Sums of squares for a spin-½ chain with XZX, X and Z terms

Each site n ∈ ℤ has a spin ½, with Pauli matrices Xₙ, Yₙ, Zₙ, and

H = Σₙ [XₙZₙ₊₁Xₙ₊₂ − Xₙ + 1.5 Zₙ].

Bound the ground-state energy per site, e, by writing H as a constant plus squares.

Bounds are rounded outwards (lower ones down, upper ones up), but values after ≈ are rounded to the nearest. Gaps come from the printed numbers.

Term by term, e ≥ −3.5. Anticommuting terms do better: (X₁Z₂X₃ + 1.5Z₁)² = 3.25, which leaves −X₁, so e ≥ −√3.25 − 1 ≥ −2.803.

A square A†A has a nonnegative mean, and a Pauli string's lies in [−1, 1]. Write ≃ for equality once summed over translates.
A = 11 − 5X₂ + 6Z₂ − 2X₂X₄ + 4X₁Z₂X₃ has A†A = 202 − 110X₂ + 132Z₂ + 20X₄ + 48X₁X₃ − 44X₂X₄ + 88X₁Z₂X₃ ≃ 202 − 90X₁ + 132Z₁ + 4X₁X₃ + 88X₁Z₂X₃.
The summand of H is then ≃ (1/90) A†A − 101/45 + (1/30) Z₁ − (2/45) X₁X₃ + (1/45) X₁Z₂X₃, so e ≥ −101/45 − 1/30 − 2/45 − 1/45 = −211/90 ≈ −2.3444.

A better choice:
B = 11Z₂ − 6iY₁Z₂ + 11Z₁Z₂ + 5X₁X₃ has B†B = 303 − 132X₁ + 242Z₁ + 110X₁Z₂X₃ + 60Z₁Z₂X₃.
C = 6 − 5iY₂ + 9Z₂ + 2iY₂Z₃ + 2iX₁Y₃ has C†C = 150 − 90X₂ + 108Z₂ − 20Z₃ + 36X₂Z₃ − 20X₁Y₂Y₃ ≃ 150 − 90X₁ + 88Z₁ + 36X₁Z₂ − 20X₁Y₂Y₃.
D = 6Y₂ + 10iZ₂ − 3Y₁Z₂ + 2Y₂Z₃ + 12iX₁X₃ + 6X₁Y₃ has D†D = 329 − 120X₂ + 168Z₃ − 40X₂Z₃ + 24X₁Y₂Y₃ + 240X₁Z₂X₃ − 72Z₁Z₂X₃ ≃ 329 − 120X₁ + 168Z₁ − 40X₁Z₂ + 24X₁Y₂Y₃ + 240X₁Z₂X₃ − 72Z₁Z₂X₃.
The summand of H is then ≃ 0.00323 B†B + 0.0028 C†C + 0.00269 D†D − 2.2837 + 0.00116 X₁ + 0.02002 Z₁ + 0.0068 X₁Z₂ − 0.00856 X₁Y₂Y₃ − 0.0009 X₁Z₂X₃ − 0.00012 Z₁Z₂X₃, so e ≥ −2.32126, after subtracting the sizes of the leftover strings.

Matrix-product states of bond dimension χ give e ≤ −2.2066 (χ = 2) and −2.20895 (χ = 4 to 32). From its unrounded means, the best has ⟨B†B⟩ = 10.8, ⟨C†C⟩ = 6.2 and ⟨D†D⟩ = 15. With their weights these contribute 0.035 + 0.017 + 0.040 = 0.092 to its excess of about 0.112 over −2.32126, and the leftover strings the rest. The best product state found has −2.12132, which puts the correlation energy at about 0.08763. Gaps to −2.20895 below are fractions of that.

A semidefinite program finds the best squares built from all strings, of limited length, in a window of sites, with leftover terms of H bounded by their size:

most factors | most sites spanned | window | strings | e ≥ | gap | time
1 | 1 | 4 | 13 | −2.803 | 678% | 0.02 s
1 | 1 | 12 | 37 | −2.803 | 678% | 0.04 s
2 | 2 | 4 | 40 | −2.228 | 22% | 0.04 s
2 | 2 | 10 | 112 | −2.2103 | 1.5% | 0.5 s
2 | 3 | 6 | 100 | −2.2109 | 2.2% | 0.3 s
3 | 3 | 4 | 112 | −2.228 | 22% | 0.2 s
3 | 3 | 6 | 208 | −2.2109 | 2.2% | 3 s
2 | 3 | 10 | 184 | −2.20915 | 0.23% | 3 s

So −2.20915 ≤ e ≤ −2.20895. The lower bound comes from the row (2, 3, 10), by a separate certificate that is not printed. The row (2, 2, 10) falls from −2.2103 to −2.2119 when the squares may not use YₙXₙ₊₁ anywhere, −2.2119 without XₙYₙ₊₁, −2.2113 without XₙXₙ₊₁, −2.2110 without Yₙ, −2.2110 without Xₙ, −2.2109 without ZₙXₙ₊₁, −2.2109 without XₙZₙ₊₁ and −2.2106 without YₙZₙ₊₁. Other strings, which it uses no more than these, were not tested.

uncertified mean | best row's optimum | trial state
XₙZₙ₊₁Xₙ₊₂ | −0.523 | −0.522
Xₙ | 0.681 | 0.682
Zₙ | −0.670 | −0.670
XₙZₙ₊₁ | −0.561 | −0.561
XₙYₙ₊₁Yₙ₊₂ | 0.166 | 0.166
ZₙZₙ₊₁Xₙ₊₂ | 0.288 | 0.289